Solvable potentials from below for a quartic single well

(a) A particle on the line has H = −d²/dx² + V with V = 4x⁴ + x³/4 + 9x² (ħ²/2m = 1). E₀ < E₁ < … are its levels. Bound the first levels from below, each by its own solvable potential, and enclose the spacing E₁ − E₀.
(b) As in (a), with V = 4x⁴ + 9x³ + 9x².

Bounds are rounded outwards (lower ones down, upper ones up). Percentages and bounds on E₁ − E₀ come from the rounded numbers as printed.

(a) By the min–max principle, V ≥ V₀ + C everywhere puts each level at least C above the matching level of V₀. The best V₀ can differ for each n.

Level n = 0. The harmonic potential V₀ = 361x²/36 has levels eₙ = (19/6)(2n + 1). Since
  V − V₀ + 1/10 = 4x⁴ + x³/4 − 37x²/36 + 1/10 = 4(x² + x/32 − 3/20)² + (9/256)(x + 8/15)² + 767x²/5760 ≥ 0
min–max gives E₀ ≥ 19/6 − 1/10 = 46/15.

Level n = 1. The harmonic potential V₀ = 49x²/4 + 49x/300 has levels eₙ = (7/2)(2n + 1) − 49/90000. Since
  V − V₀ + 18/25 = 4x⁴ + x³/4 − 13x²/4 − 49x/300 + 18/25 = 4(x² + x/32 − 5/12)² + (61/768)(x − 568/1525)² + 4988/343125 ≥ 0
min–max gives E₁ ≥ 944951/90000 − 18/25 = 880151/90000.

Level n = 2. The harmonic potential V₀ = 225x²/16 has levels eₙ = (15/4)(2n + 1). Since
  V − V₀ + 11/6 = 4x⁴ + x³/4 − 81x²/16 + 11/6 = 4(x² + x/32 − 2/3)² + (1/8)(x + 2/3)² + 109x²/768 ≥ 0
min–max gives E₂ ≥ 75/4 − 11/6 = 203/12.

Upper bounds. The eigenvalues of H on any two-dimensional subspace, its Ritz values, lie above E₀ and E₁ in turn. Take φ = e^(−11x²/6) and the orthogonal χ = xφ. Matrix elements are taken as (g, Hh) = ∫(g′h′ + Vgh). Averaging over the normalized φ², x is Gaussian with mean 0 and variance 3/22, so ⟨x⟩ = 0, ⟨x²⟩ = 3/22, ⟨x³⟩ = 0, ⟨x⁴⟩ = 27/484, ⟨x⁵⟩ = 0 and ⟨x⁶⟩ = 405/10648. Then
  (φ, Hφ) = ⟨4x⁴ + x³/4 + 202x²/9⟩ = 27/121 + 101/33 = 1192/363
  (φ, Hχ) = ⟨4x⁵ + x⁴/4 + 202x³/9 − 11x/3⟩ = 27/1936
  (χ, Hχ) = ⟨4x⁶ + x⁵/4 + 202x⁴/9 − 22x²/3 + 1⟩ = 405/2662 + 303/242 − 1 + 1 = 1869/1331
  ‖χ‖² = ⟨x²⟩ = 3/22
The Ritz values solve (E − 1192/363)(E − 1246/121) = 243/170368, so E₀ ≤ 2465/363 − √((1273/363)² + 243/170368) < 3.29 and E₁ ≤ 2465/363 + √((1273/363)² + 243/170368) < 10.30.

So 3.06 ≤ E₀ ≤ 3.29 and 9.77 ≤ E₁ ≤ 10.30, which gives 6.48 ≤ E₁ − E₀ ≤ 7.24. Numerically (not certified) the levels are 3.276, 10.273 and 18.056, so the lower bounds 3.06, 9.77 and 16.91 miss by 3.1%, 7.2% and 16% of the first spacing.

(b) Level n = 0. The harmonic potential V₀ = 49x²/9 + 49x/27 has levels eₙ = (7/3)(2n + 1) − 49/324. Since
  V − V₀ + 1/6 = 4x⁴ + 9x³ + 32x²/9 − 49x/27 + 1/6 = 4(x² + 9x/8 − 1/5)² + (2/243)(x − 9/10)² + 1649x²/19440 ≥ 0
min–max gives E₀ ≥ 707/324 − 1/6 = 653/324.

Level n = 1. The harmonic potential V₀ = 64x²/9 + 32x/9 has levels eₙ = (8/3)(2n + 1) − 4/9. Since
  V − V₀ + 2/3 = 4x⁴ + 9x³ + 17x²/9 − 32x/9 + 2/3 = 4(x² + 9x/8 − 2/5)² + (1/54)(x + 6/5)² + 17x²/2160 ≥ 0
min–max gives E₁ ≥ 68/9 − 2/3 = 62/9.

Level n = 2. The harmonic potential V₀ = 9x² + 6x has levels eₙ = 3(2n + 1) − 1. Since
  V − V₀ + 9/5 = 4x⁴ + 9x³ − 6x + 9/5 = 4(x² + 9x/8 − 2/3)² + 13x²/48 + 1/45 ≥ 0
min–max gives E₂ ≥ 14 − 9/5 = 61/5.

Upper bounds. Take φ = e^(−3(x + 1/3)²/2) and the orthogonal χ = (x + 1/3)φ. Averaging over the normalized φ², x is Gaussian with mean −1/3 and variance 1/6, so ⟨x⟩ = −1/3, ⟨x²⟩ = 5/18, ⟨x³⟩ = −11/54, ⟨x⁴⟩ = 67/324, ⟨x⁵⟩ = −199/972 and ⟨x⁶⟩ = 1403/5832. Then
  (φ, Hφ) = ⟨4x⁴ + 9x³ + 18x² + 6x + 1⟩ = 67/81 − 11/6 + 5 − 2 + 1 = 485/162
  (φ, Hχ) = ⟨4x⁵ + 31x⁴/3 + 21x³ + 12x² − 2/3⟩ = −199/243 + 2077/972 − 77/18 + 10/3 − 2/3 = −95/324
  (χ, Hχ) = ⟨4x⁶ + 35x⁵/3 + 220x⁴/9 + 19x³ + x² − 8x/3 + 4/9⟩ = 1403/1458 − 6965/2916 + 3685/729 − 209/54 + 5/18 + 8/9 + 4/9 = 1331/972
  ‖χ‖² = ⟨x² + 2x/3 + 1/9⟩ = 5/18 − 2/9 + 1/9 = 1/6
The Ritz values solve (E − 485/162)(E − 1331/162) = 9025/17496, so E₀ ≤ 454/81 − √((47/18)² + 9025/17496) < 2.90 and E₁ ≤ 454/81 + √((47/18)² + 9025/17496) < 8.32.

So 2.01 ≤ E₀ ≤ 2.90 and 6.88 ≤ E₁ ≤ 8.32, which gives 3.98 ≤ E₁ − E₀ ≤ 6.31. Numerically (not certified) the levels are 2.831, 8.218 and 14.388, so the lower bounds 2.01, 6.88 and 12.20 miss by 15%, 25% and 41% of the first spacing.